Ising network of seven spins with a uniform cavity mode

With Pauli matrices X, Y, Z, and no cut-off on the quanta, whose energy is the unit,
H = h + a†a + gV(a + a†), g = 0.3,
h = 0.25(X₁ + X₂ + X₃ + X₄ + X₅ + X₆ + X₇) + 0.25(Z₁Z₂ + Z₂Z₃ + Z₂Z₄ + Z₂Z₅ + Z₂Z₆ + Z₂Z₇ + Z₃Z₄ + Z₃Z₅),
V = Z₁ + Z₂ + Z₃ + Z₄ + Z₅ + Z₆ + Z₇.
Enclose the lowest energy E.

Bounds are rounded outwards (lower ones down, upper ones up). Gaps come from the printed numbers.

h has the lowest level −2.181. With |A|² = A†A, dropping |a + gV|² leaves h − 0.09V² ≥ −3.574, where
V² = 7 + 2(Z₁Z₂ + Z₁Z₃ + Z₁Z₄ + Z₁Z₅ + Z₁Z₆ + Z₁Z₇ + Z₂Z₃ + Z₂Z₄ + Z₂Z₅ + Z₂Z₆ + Z₂Z₇ + Z₃Z₄ + Z₃Z₅ + Z₃Z₆ + Z₃Z₇ + Z₄Z₅ + Z₄Z₆ + Z₄Z₇ + Z₅Z₆ + Z₅Z₇ + Z₆Z₇).
The bound ignores the commutators
C = [h, V] = −0.5i(Y₁ + Y₂ + Y₃ + Y₄ + Y₅ + Y₆ + Y₇),
D = [V, C] = −X₁ − X₂ − X₃ − X₄ − X₅ − X₆ − X₇,
C†C = 1.75 + 0.5(Y₁Y₂ + Y₁Y₃ + Y₁Y₄ + Y₁Y₅ + Y₁Y₆ + Y₁Y₇ + Y₂Y₃ + Y₂Y₄ + Y₂Y₅ + Y₂Y₆ + Y₂Y₇ + Y₃Y₄ + Y₃Y₅ + Y₃Y₆ + Y₃Y₇ + Y₄Y₅ + Y₄Y₆ + Y₄Y₇ + Y₅Y₆ + Y₅Y₇ + Y₆Y₇).

Eigenstates have ⟨[H, Va]⟩ = ⟨(C − V)a − gV²⟩ = 0. Adding cg times this and its adjoint turns the square into |a + g(1 − c)V − gcC|², and leaves h − g²[(1 + c²)V² − c(1 − c)D + c²C†C]. Its lowest level, a lower bound on E for any c, is at least −3.570 at c = 0.02, −3.569 at 0.03, −3.569 at 0.05, −3.576 at 0.1 and −3.597 at 0.15 (near the best of eleven values tried, 50 ms in all). For c = 0.05 the operator is
h − 0.090225V² + 0.004275D − 0.000225C†C = −0.63196875 + 0.245725(X₁ + X₂ + X₃ + X₄ + X₅ + X₆ + X₇) − 0.0001125(Y₁Y₂ + Y₁Y₃ + Y₁Y₄ + Y₁Y₅ + Y₁Y₆ + Y₁Y₇ + Y₂Y₃ + Y₂Y₄ + Y₂Y₅ + Y₂Y₆ + Y₂Y₇ + Y₃Y₄ + Y₃Y₅ + Y₃Y₆ + Y₃Y₇ + Y₄Y₅ + Y₄Y₆ + Y₄Y₇ + Y₅Y₆ + Y₅Y₇ + Y₆Y₇) + 0.06955(Z₁Z₂ + Z₂Z₃ + Z₂Z₄ + Z₂Z₅ + Z₂Z₆ + Z₂Z₇ + Z₃Z₄ + Z₃Z₅) − 0.18045(Z₁Z₃ + Z₁Z₄ + Z₁Z₅ + Z₁Z₆ + Z₁Z₇ + Z₃Z₆ + Z₃Z₇ + Z₄Z₅ + Z₄Z₆ + Z₄Z₇ + Z₅Z₆ + Z₅Z₇ + Z₆Z₇).

The adiabatic bound works with the coordinate q = (a + a†)/2 instead. The zero-point energy of an oscillator of frequency κ gives a†a ≥ (1 − κ²)q² − (1 − κ)/2, and what is left can be minimized at each q. The lowest level of h + 0.6qV is concave in q, so it lies above its chords, and its slope is at most 4.2 in size. At q = 0, ±0.4, …, ±2.8 it is at least −2.181, −2.825, −3.785, −4.885, −6.045, −7.25, −8.546, −10.03. With κ = 0.1 the worst piece is −1.405 − 2.9q + 0.99q² − 0.45, at q ≈ 1.465, so E ≥ −3.979. A finer and wider grid gives −3.975 at κ = 0.1, and a coherent state at q = 1.5 gives E ≤ −3.500.

Ritz gives −2.673 with 1 quantum, −3.031 with 2, −3.394 with 4, −3.5235 with 8 and −3.5269025 with 16. From below, E ≥ x if every 128×128 pivot Fₙ = h + n − x − (n + 1)g²VFₙ₊₁⁻¹V is positive, where a completed square shows Fₙ ≥ n/2 for large n. With that and Ritz at 30 quanta, E is in [−3.5269027, −3.5269026] (0.4 s). Relative to the shift from h's level (≈ 1.35) the gaps are 3.5% (square), 3.1% (commutator) and 33% (adiabatic).

uncertified means | h | V² | D | C†C
lowest level at c = 0 | −1.43 | 23.84 | 2.60 | 1.63
at c = 0.05 | −1.42 | 23.92 | 2.55 | 1.64
Ritz state, with ⟨a†a⟩ ≈ 2.1 | −1.38 | 24.13 | 2.21 | 1.83

As g varies, with the lower bounds on the left:
g | square | commutator (c) | adiabatic (κ) | E | coherent state
0.075 | −2.221 | −2.219 (0.15) | −2.329 (0.8) | [−2.213, −2.212] | −2.181
0.15 | −2.369 | −2.361 (0.15) | −2.605 (0.5) | [−2.337, −2.336] | −2.281
0.225 | −2.752 | −2.744 (0.1) | −3.094 (0.25) | [−2.702, −2.701] | −2.655
0.3 | −3.574 | −3.569 (0.05) | −3.975 (0.1) | [−3.527, −3.526] | −3.500
0.45 | −8.050 | −8.049 (0.01) | −8.524 (0.05) | [−8.029, −8.028] | −8.023
0.6 | −15.700 | −15.700 (0) | −16.190 (0) | [−15.691, −15.690] | −15.686